Two strictly correlated electrons in a dome-shaped cloud with a dome-shaped core

In continuous three-dimensional space, two electrons have a density ρ that is the sum of a part ∝ (1 − r²/4) for r < 2, holding 0.5, and a part ∝ (1 − r²/36)^(3/2) for r < 6, holding 1.5. Pairs at distance d repel with w = exp(−d/2)/d. V is the least mean repulsion of any plan, a joint distribution of the two positions with density ρ.

Bounds on the repulsion are rounded outwards (lower ones down, upper ones up). Gaps come from the printed numbers.

The distance is at most r₁ + r₂, with equality on opposite sides of the centre. Its mean is therefore at most ∫rρ ≈ 0.5·1.25 + 1.5·3.492 = 5.863, and as w is falling and convex, V ≥ w(∫rρ) ≥ 0.00909. Convexity also makes it best to match small radii with large ones, since swapping partners brings two distances closer together whenever one pair has both larger radii. With N(r) the mean number within r, the optimal plan has N(r₁) = t and N(r₂) = 2 − t, for t uniform in (0, 1). The two radii meet at r = 3.00.

To bound its energy, cut t into K equal slices. Since w is convex, a pair's mean repulsion in a slice is at least w at its mean distance (Jensen), and at most the chord of w there, drawn across all distances that the positions' ranges allow (w at the least, if they are unbounded). For K = 5, with the chords from unrounded radii:
t | inner radius | outer radius | mean distance | repulsion ≥ | ≤
0 to 0.2 | 0 to 1.10 | 4.81 to 6.00 | 0.80636 + 5.1865 | 0.00833 | 0.01116
0.2 to 0.4 | 1.10 to 1.46 | 4.31 to 4.81 | 1.29 + 4.55 | 0.00923 | 0.00966
0.4 to 0.6 | 1.46 to 1.81 | 3.88 to 4.31 | 1.629 + 4.094 | 0.00999 | 0.01037
0.6 to 0.8 | 1.81 to 2.46 | 3.45 to 3.88 | 2.12 + 3.67 | 0.00955 | 0.01024
0.8 to 1 | 2.46 to 3.00 | 3.00 to 3.45 | 2.7414 + 3.2314 | 0.00844 | 0.00896

Averaging over the slices, with the last upper bound standing for V in gap/V:
K | V ≥ | V ≤ | gap/V | time
1 | 0.00909 | 0.03947 | 333% | <0.01 s
2 | 0.00909 | 0.01494 | 64% | <0.01 s
5 | 0.009108 | 0.010078 | 11% | 0.01 s
20 | 0.009119 | 0.009194 | 0.82% | 0.04 s
100 | 0.0091195 | 0.0091237 | 0.046% | 0.2 s
500 | 0.009119593 | 0.009119841 | 0.0027% | 0.8 s

The dual certificate is the Kantorovich potential u, with u′(r) = w′(r + f), where f is the partner's radius, and u(∞) = 0. Then u(r₁) + u(r₂) − w(d) is greatest on the plan, where it equals 0.04390, so V = ∫ρu − 0.04390. Uncertified values:
r | N(r) | f | w(r + f) | u(r) | u(f)
0.38 | 0.010 | 5.687 | 0.00794 | 0.04187 | 0.00997
0.67 | 0.051 | 5.365 | 0.00811 | 0.04033 | 0.01168
0.99 | 0.152 | 4.96 | 0.00858 | 0.03855 | 0.01393
1.3 | 0.306 | 4.534 | 0.00927 | 0.03670 | 0.01647
1.5 | 0.425 | 4.26 | 0.00975 | 0.03542 | 0.01823
1.8 | 0.595 | 3.891 | 0.01021 | 0.03339 | 0.02072
2.3 | 0.750 | 3.562 | 0.00910 | 0.03011 | 0.02289
2.7 | 0.883 | 3.272 | 0.00845 | 0.02777 | 0.02458
3.1 | 1.042 | 2.8965 | 0.00832 | 0.02554 | 0.02667
3.7 | 1.315 | 2.0616 | 0.00974 | 0.02202 | 0.03161
4.3 | 1.594 | 1.47 | 0.00968 | 0.01796 | 0.03562
5 | 1.861 | 0.9595 | 0.00853 | 0.01370 | 0.03872